Ising model on the pyrochlore lattice, with J₁, J₂, J₃′ and J₄

The infinite pyrochlore lattice has sites (0,0,0), (1,1,0), (1,0,1), (0,1,1), repeated with periods (2,2,0), (2,0,2) and (0,2,2), with metric R² = x² + y² + z². Each site has a spin σ = ±1, and H = Σ J σᵢσⱼ, counting each pair once, with couplings labelled by symmetry class.

class | R² | example | pairs per site
1 | 2 | (0,0,0) to (1,1,0) | 3
2 | 6 | (0,0,0) to (2,−1,1) | 6
3′ | 8 | (0,0,0) to (2,2,0), a site at its midpoint | 3
4 | 10 | (0,0,0) to (−3,1,0) | 6

Bound the ground-state energy per site, E₀, for (J₁, J₂, J₃′, J₄) = (3, −1, 1, −1), (−10, −3, 8, 2), (6, 3, −1, −2) and (−20, 13, 11, 9).

With spatial averages C = ⟨σᵢσⱼ⟩, the energy per site is E = 3J₁C₁ + 6J₂C₂ + 3J₃′C₃′ + 6J₄C₄. An inequality that holds in every state of a small cluster can be averaged over all the cluster's symmetry images. That makes it a linear constraint on these moments in any configuration, periodic or not. Below, a, b, c, … are the values on a cluster's sites, in order, and brackets give the classes of their pairs. Each step adds a constraint that the last optimum violates, and minimizes E again. The steps were picked from a wider search, with the final certificate known.

For (3, −1, 1, −1), E = 9C₁ − 6C₂ + 3C₃′ − 6C₄. Term by term, E ≥ −24 at the moments (C₁, C₂, C₃′, C₄) = (−1, 1, −1, 1).
On the triangle a (0,0,0), b (1,1,0), c (2,−1,1) [ab in class 1; ac, bc in 2], ⟨(a+b−c)²⟩ = 3 + 2C₁ − 4C₂ ≥ 1, as the sum is odd, so L₁ = 1 + C₁ − 2C₂ ≥ 0. It was −2 at the last optimum; now linear programming gives E ≥ −18 at (−1, 0, −1, 1).
On the triangle a (3,−1,0), b (0,0,0), c (2,2,0) [bc in 3′; ab, ac in 4], (b+c−a)² ≥ 1 gives L₂ = 1 + C₃′ − 2C₄ ≥ 0. It was −2; now E ≥ −12 at (−1, 0, −1, 0).
On (0,0,0), (1,1,0), (1,0,1) [all pairs in class 1], (a+b+c)² ≥ 1 gives L₃ = 1 + 3C₁ ≥ 0. It was −2; now E ≥ −8 at (−1/3, 1/3, −1, 0).
On a (3,0,−1), b (0,0,0), c (1,1,0), d (2,2,0), e (2,−1,1) [bc, cd in 1; ac, ad, ae, be, ce in 2; bd in 3′; ab, de in 4], ⟨(b+c+d−a−e)²⟩ = 5 + 4C₁ − 6C₂ + 2C₃′ − 4C₄ ≥ 1, so L₄ = 2 + 2C₁ − 3C₂ + C₃′ − 2C₄ ≥ 0. It was −2/3; now E ≥ −20/3 at (−1/3, 1/9, −1, 0).
On a (0,0,0), b (1,1,0), c (2,2,0), d (1,0,1), e (0,1,1) [ab, ad, ae, bc, bd, be, de in 1; cd, ce in 2; ac in 3′], ⟨(a+b+c+d+e)²⟩ = 5 + 14C₁ + 4C₂ + 2C₃′ ≥ 1, so L₅ = 2 + 7C₁ + 2C₂ + C₃′ ≥ 0. It was −10/9, but (−1/3, 1/9, 1/9, 5/9) still reaches −20/3.
On a (−1,0,−1), b (0,0,0), c (−3,1,0), d (−1,3,0), e (0,1,1) [ab, be in 1; ac, ae, de in 2; cd in 3′; ad, bc, bd, ce in 4], ⟨(a+b−c−d+e)²⟩ = 5 + 4C₁ − 2C₂ + 2C₃′ − 8C₄ ≥ 1, so L₆ = 2 + 2C₁ − C₂ + C₃′ − 4C₄ ≥ 0. It was −8/9; now E ≥ −44/7 at (−1/3, 5/21, −1/7, 5/21).
On a (3,0,−1), b (3,−1,0), c (0,0,0), d (1,1,0), e (2,2,0), f (1,0,1), g (2,0,2), add these lines, whose means follow the arrows:
  2ab + cd + cf + de + df + fg → 7C₁
  dg + ef − (ad + bf) − 2(ae + bg) → −4C₂
  2(ce + cg) → 4C₃′
  −2(ac + ag + bc + be) → −8C₄
  2eg − (af + bd) → 0, in a further class 3, with R² = 8
Over 2⁷ states the least sum is −5, so L₇ = 5 + 7C₁ − 4C₂ + 4C₃′ − 8C₄ ≥ 0. It was −16/21; now E ≥ −6 at (−1/3, 1/3, −1/3, 0).
The certificate is E + 6 = (3/2)L₁ + (3/4)L₃ + (3/4)L₇, in which no term is negative. From above, a search of periodic cells suggests σ = −1 only at (0,0,0), (0,1,1), (2,0,2), (1,3,2), (3,0,3), (0,3,3), (1,1,4), (1,0,5), with periods (4,0,0), (0,4,0), (2,2,4) (16-site cell). Per cell 32 of 48, 32 of 96, 32 of 48 and 48 of 96 pairs are antiparallel, which matches the optimum, so E₀ = −6.
Relative to the ordering energy (a uniformly random configuration’s energy minus this one’s), 6, the gap went 300%, 200%, 100%, 33%, 11%, 11%, 4.8%, 0, and dropping one constraint reopens it to 3.6% (L₃) or 4.8% (L₇). Dropping just L₁ costs nothing. For general couplings the multipliers are (6J₃′ + 9J₄ − 6J₂)/2 on L₁, (4J₁ + 4J₂ − 32J₃′ − 27J₄)/4 on L₃, 3J₃′ + 3J₄ on L₅ and −3J₄/4 on L₇. Varying J₄ alone, the proof holds for −1 ≤ J₄ ≤ −8/9.

For (−10, −3, 8, 2), E = −30C₁ − 18C₂ + 24C₃′ + 12C₄. With L₁ to L₇, E ≥ −84 at (1, 1, −1, −1).
On (0,0,0), (2,2,0), (1,0,1) [ac in 1; bc in 2; ab in 3′], (a+b−c)² ≥ 1 gives L₈ = 1 − C₁ − C₂ + C₃′ ≥ 0. It was −2; now E ≥ −48 at (1, −1, −1, −1).
On (0,0,0), (1,1,0), (2,2,0) [ab, bc in 1; ac in 3′], (a−b+c)² ≥ 1 gives L₉ = 1 − 2C₁ + C₃′ ≥ 0. It was −2; now E ≥ −36 at (1, 1, 1, −1).
On (2,1,−1), (3,−1,0), (0,0,0) [ab, ac in 2; bc in 4], (b+c−a)² ≥ 1 gives L₁₀ = 1 − 2C₂ + C₄ ≥ 0. It was −2, but (0, 0, −1, −1) still reaches −36.
On the sites of L₂, (a+b+c)² ≥ 1 gives L₁₁ = 1 + C₃′ + 2C₄ ≥ 0. It was −2; now E ≥ −28 at (1/3, 1/3, −1/3, −1/3).
On a (2,1,−1), b (3,−1,0), c (0,0,0), d (2,2,0), e (1,0,1) [ad, ce in 1; ab, ac, ae, be, de in 2; cd in 3′; bc, bd in 4], ⟨(b+c+d−a−e)²⟩ = 5 − 4C₁ − 6C₂ + 2C₃′ + 4C₄ ≥ 1, so L₁₂ = 2 − 2C₁ − 3C₂ + C₃′ + 2C₄ ≥ 0. It was −2/3; now E ≥ −132/5 at (1/5, 1/5, −3/5, −1/5).
On a (3,−1,0), b (0,0,0), c (1,1,0), d (2,2,0), e (1,0,1), f (2,0,2) [bc, be, cd, ce, ef in 1; ae, af, cf, de in 2; ac, df in 3; bd, bf in 3′; ab, ad in 4], ⟨(a+2b−c+d−e+f)²⟩ = 9 − 10C₁ − 4C₂ + 8C₃′ + 6C₄ ≥ 1, so L₁₃ = 4 − 5C₁ − 2C₂ + 4C₃′ + 3C₄ ≥ 0. It was −2/5; now E ≥ −276/11 at (3/11, 3/11, −5/11, −1/11).
On a (3,−1,0), b (0,0,0), c (1,1,0), d (2,2,0), e (1,0,1), f (1,−1,2), g (2,0,2), add:
  −(bc + be + cd + ef + fg) → −5C₁
  −(ae + ag + cg + de) → −4C₂
  af + bd + bg + cf → 4C₃′
  ad → C₄
Over 2⁷ states the least sum is −4, so L₁₄ = 4 − 5C₁ − 4C₂ + 4C₃′ + C₄ ≥ 0. It was −4/11; now E ≥ −24 at (1/3, 1/5, −1/3, −1/5).
The certificate is E + 24 = 3L₁₃ + 3L₁₄. Take σ = −1 only at (0,0,0), (1,1,0), (−2,2,0), (−1,3,0), (1,0,1), (0,1,1), (3,2,1), (2,3,1), (0,−2,2), (−2,0,2), (3,1,2), (1,3,2), (0,−1,3), (−1,0,3), (2,1,3), (1,2,3), with periods (4,4,0), (4,0,4), (0,4,4) (32-site cell). Per cell 48 of 96, 96 of 192, 96 of 96 and 96 of 192 pairs are antiparallel, and the moments are (0, 0, −1, 0), so E₀ = −24.
Relative to the ordering energy, 24, the gap went 250%, 100%, 50%, 50%, 17%, 10%, 4.5%, 0, and dropping one constraint reopens it to 3.6% (L₁₃) or 4.5% (L₁₄). The simpler choice of σ = −1 only where x + y − z ≡ 0, 2 mod 8 (8-site cell) has moments (1/2, 0, 0, −1/2), so the certificate's nonzero term is L₁₄ = 1, and it lies 3·1 = 3 above the lower bound.

For (6, 3, −1, −2), E = 18C₁ + 18C₂ − 3C₃′ − 12C₄. With L₁ to L₁₄, E ≥ −243/7 at (−1/7, −1, 1, 13/14).
On (2,2,0), (1,0,1), (3,1,2) [all pairs in class 2], (a+b+c)² ≥ 1 gives L₁₅ = 1 + 3C₂ ≥ 0. It was −2; now E ≥ −23 at (−1/3, −1/3, 1, 2/3).
On (0,0,0), (−3,1,0), (0,1,1) [ac in 1; ab, bc in 4], (a−b+c)² ≥ 1 gives L₁₆ = 1 + C₁ − 2C₄ ≥ 0. It was −2/3; now E ≥ −19 at (−1/3, −1/3, 1, 1/3).
On (3,0,−1), (0,0,0), (2,2,0) [ac in 2; bc in 3′; ab in 4], (a−b+c)² ≥ 1 gives L₁₇ = 1 + C₂ − C₃′ − C₄ ≥ 0. It was −2/3; now E ≥ −203/13 at (−3/13, −1/3, 11/39, 5/13).
On a (2,1,−1), b (0,0,0), c (1,1,0), d (2,2,0), e (1,0,1) [ac, ad, bc, be, cd, ce in 1; ab, ae, de in 2; bd in 3′], ⟨(a+b+c+d+e)²⟩ = 5 + 12C₁ + 6C₂ + 2C₃′ ≥ 1, so L₁₈ = 2 + 6C₁ + 3C₂ + C₃′ ≥ 0. It was −4/39; now E ≥ −169/11 at (−7/33, −1/3, 3/11, 13/33).
On a (4,0,0), b (1,1,0), c (2,2,0), d (1,0,1), e (3,2,1), f (2,0,2) [bc, bd, ce, df in 1; ae, be, bf, cd, ef in 2; ac, af, cf, de in 3; ab, ad in 4], ⟨(2b+c+d+e+f−a)²⟩ = 9 + 12C₁ + 10C₂ − 6C₄ ≥ 1, so L₁₉ = 4 + 6C₁ + 5C₂ − 3C₄ ≥ 0. It was −4/33; now E ≥ −15 at (−5/19, −5/19, 7/19, 7/19).
On a (1,1,0), b (2,2,0), c (1,0,1), d (0,1,1), e (2,0,2) [ab, ac, ad, cd, ce in 1; ae, bc, bd, de in 2; be in 3], ⟨(a+b+c+d+e)²⟩ = 5 + 10C₁ + 8C₂ + 2C₃ ≥ 1, so 2 + 5C₁ + 4C₂ + C₃ ≥ 0. On a (4,0,0), b (1,1,0), c (2,2,0), d (1,0,1), e (4,1,1) [ae, bc, bd in 1; cd, ce in 2; ac in 3; ab, ad, be, de in 4], ⟨(b+c+d−a−e)²⟩ = 5 + 6C₁ − 8C₄ − 2C₃ ≥ 1, so 2 + 3C₁ − 4C₄ − C₃ ≥ 0. Adding these two cancels C₃ and leaves 4 + 8C₁ + 4C₂ − 4C₄ ≥ 0, or L₂₀ = 1 + 2C₁ + C₂ − C₄ ≥ 0. It was −3/19; now E ≥ −14 at (−1/4, −1/3, 1/2, 1/6).
The certificate is E + 14 = 2L₁₅ + 3L₁₇ + 9L₂₀. Take σ = −1 only at (1,0,−3), (−1,1,−2), (0,2,−2), (1,3,−2), (0,0,0), (1,1,0), (0,4,0), (1,5,0), (0,1,1), (1,4,1), (0,−1,3), (−1,0,3), (1,2,3), (0,3,3), (0,1,5), (0,2,6), with periods (2,−2,0), (4,4,0), (2,2,8) (32-site cell). Per cell 56 of 96, 128 of 192, 32 of 96 and 64 of 192 pairs are antiparallel, and the moments are (−1/6, −1/3, 1/3, 1/3), so E₀ = −14.
Relative to the ordering energy, 14, the gap went 148%, 64%, 36%, 12%, 9.7%, 7.1%, 0, and dropping one constraint reopens it to 7.1% (L₁₅), 17% (L₁₇) or 7.1% (L₂₀). The simpler choice of σ = −1 only where 3x − 9y − z ≡ 0, 2, 6, 8, 12, 18 mod 24 (24-site cell) has moments (−1/18, −1/3, 0, 7/18), so the certificate's nonzero terms are L₁₇ = 5/18 and L₂₀ = 1/6, and it lies 3·(5/18) + 9·(1/6) = 7/3 above the lower bound.

For (−20, 13, 11, 9), E = −60C₁ + 78C₂ + 33C₃′ + 54C₄. With L₁ to L₂₀, E ≥ −107 at (1, −1/3, 1, −1).
On a (2,0,−2), b (3,0,−1), c (2,1,−1), d (2,−2,0), e (3,−1,0), f (0,0,0), g (4,0,0), k (1,1,0), l (2,2,0), m (2,−1,1), o (1,0,1), p (2,0,2), add:
  −3(ab + ac + bg + cl + de + dm + eg + fk + fo + kl + mp + op) − 6(bc + be + ck + em + ko + mo) → −72C₁
  3(bk + bm + ce + co + eo + km) + 2(ae + ak + bd + bl + cf + cg + do + ep + fm + gm + kp + lo) → 42C₂
  5(ag + al + dg + dp + fl + fp) → 30C₃′
  2(am + ao + bf + bp + cd + cp + dk + ef + el + gk + go + lm) → 24C₄
  2(ad + af + df + gl + gp + lp) − 4(bo + cm + ek) → 0, in class 3
Over 2¹² states the least sum is −48, so L₂₁ = 8 − 12C₁ + 7C₂ + 5C₃′ + 4C₄ ≥ 0. It was −16/3; now E ≥ −241/3 at (5/9, −1/3, 1, −1).
On a (0,0,0), b (1,1,0), c (2,2,0), d (1,0,1), e (0,1,1), f (4,1,1), g (3,2,1), k (2,3,1), l (1,4,1), m (2,0,2), o (3,1,2), p (0,2,2), r (1,3,2), s (2,1,3), t (1,2,3), u (1,1,4), add:
  bd + be + de − (gk + go + kr + os + rt + st) − 2(ab + ad + ae) → −9C₁
  2(bg + bk + bm + bp + cd + ce + co + cr + do + dp + ds + em + er + et + gm + gr + gs + ko + kp + kt + mt + ot + ps + rs) + cf + cl + fm + lp + mu + pu → 54C₂
  2(fk + fs + gl + lt + ou + ru) − (ac + am + ap) → 9C₃′
  2(bf + bl + bs + bt + df + dk + dr + du + eg + el + eo + eu) + cs + ct + gp + km + mr + op → 30C₄
  fr + ft + gu + ku + lo + ls − (ag + ak + ao + ar + as + at) → 0, in a further class 5, with R² = 14
  cu + fp + lm − (af + al + au) → 0, in a further class 7, with R² = 18
Over 2¹⁶ states the least sum is −24, so L₂₂ = 8 − 3C₁ + 18C₂ + 3C₃′ + 10C₄ ≥ 0. It was −20/3; now E ≥ −14457/235 at (131/235, −9/235, 15/47, −31/47).
On a (3,0,−1), b (2,1,−1), c (3,−1,0), d (0,0,0), e (4,0,0), f (1,1,0), g (2,2,0), k (3,3,0), l (2,−1,1), m (1,0,1), o (0,1,1), p (4,1,1), r (3,2,1), s (2,3,1), t (2,0,2), u (3,1,2), v (3,0,3), w (2,1,3), add:
  −(df + dm + fo + gk + gs + kr + mo + rs + tv + tw + uv + uw) − 2(fg + mt + ru) → −18C₁
  al + ap + bc + bd + be + bk + cp + dl + el + fs + go + kp + lv + mw + ot + pv + rw + su → 18C₂
  2(dg + dt + fk + ku + mv + rv) + bo + bs + lo + lw + ps + pw → 18C₃′
  2(ad + ak + cd + cv + ek + ev) + at + au + bt + bu + cg + cr + ef + em + fp + fw + gl + gw + lr + mp + ms + or + ou + st → 30C₄
Over 2¹⁸ states the least sum is −24, so L₂₃ = 4 − 3C₁ + 3C₂ + 3C₃′ + 5C₄ ≥ 0. It was −6/47; now E ≥ −1533/25 at (3/5, −1/25, 11/25, −17/25).
On a (1,−2,−1), b (0,−1,−1), c (3,0,−1), d (2,1,−1), e (1,−3,0), f (2,−2,0), g (−1,−1,0), k (3,−1,0), l (0,0,0), m (4,0,0), o (1,1,0), p (2,2,0), r (2,−1,1), s (1,0,1), add:
  −(fr + kr + ls + os) − 2(ab + af + bl + cd + ck + do + ef + gl + km + op) − 4(fk + lo) → −32C₁
  ag + ak + al + ar + be + bf + bo + bs + cf + co + cp + cr + dk + dl + dm + ds + er + gs + mr + ps → 20C₂
  2(ek + fm + go + lp) → 8C₃′
  2(fo + kl) + es + gr + ms + pr → 8C₄
  eg + mp − (fl + ko) → 0, in class 3
Over 2¹⁴ states the least sum is −20, so L₂₄ = 5 − 8C₁ + 5C₂ + 2C₃′ + 2C₄ ≥ 0. It was −12/25; now E ≥ −2481/41 at (87/205, −5/41, −13/205, −89/205).
The certificate is E + 2481/41 = (99/41)L₂₁ + (96/41)L₂₂ + (144/41)L₂₃ + (69/41)L₂₄. Take σ = −1 only where x + y − z ≡ 0, 2 mod 8 (8-site cell). Per cell 6 of 24, 24 of 48, 12 of 24 and 36 of 48 pairs are antiparallel, and the moments are (1/2, 0, 0, −1/2), so −2481/41 ≤ E₀ ≤ −57. The gap, (96/41)·(3/2) = 144/41, comes from L₂₂ = 3/2. The search did not close it.
Relative to the ordering energy, 57, the gap went 88%, 41%, 7.9%, 7.6%, 6.2%, and dropping one constraint widens it to 7.1% (L₂₁), 22% (L₂₂), 6.9% (L₂₃) or 7.6% (L₂₄). The simpler choice of σ = −1 only where z ≡ 0 mod 2 (4-site cell) has moments (−1/3, −1/3, 1, −1/3), so the certificate's nonzero terms are L₂₁ = 40/3, L₂₂ = 8/3, L₂₃ = 16/3 and L₂₄ = 22/3, and it lies (99/41)·(40/3) + (96/41)·(8/3) + (144/41)·(16/3) + (69/41)·(22/3) = 2850/41 above the lower bound.

The searches whose results were kept took 4 s.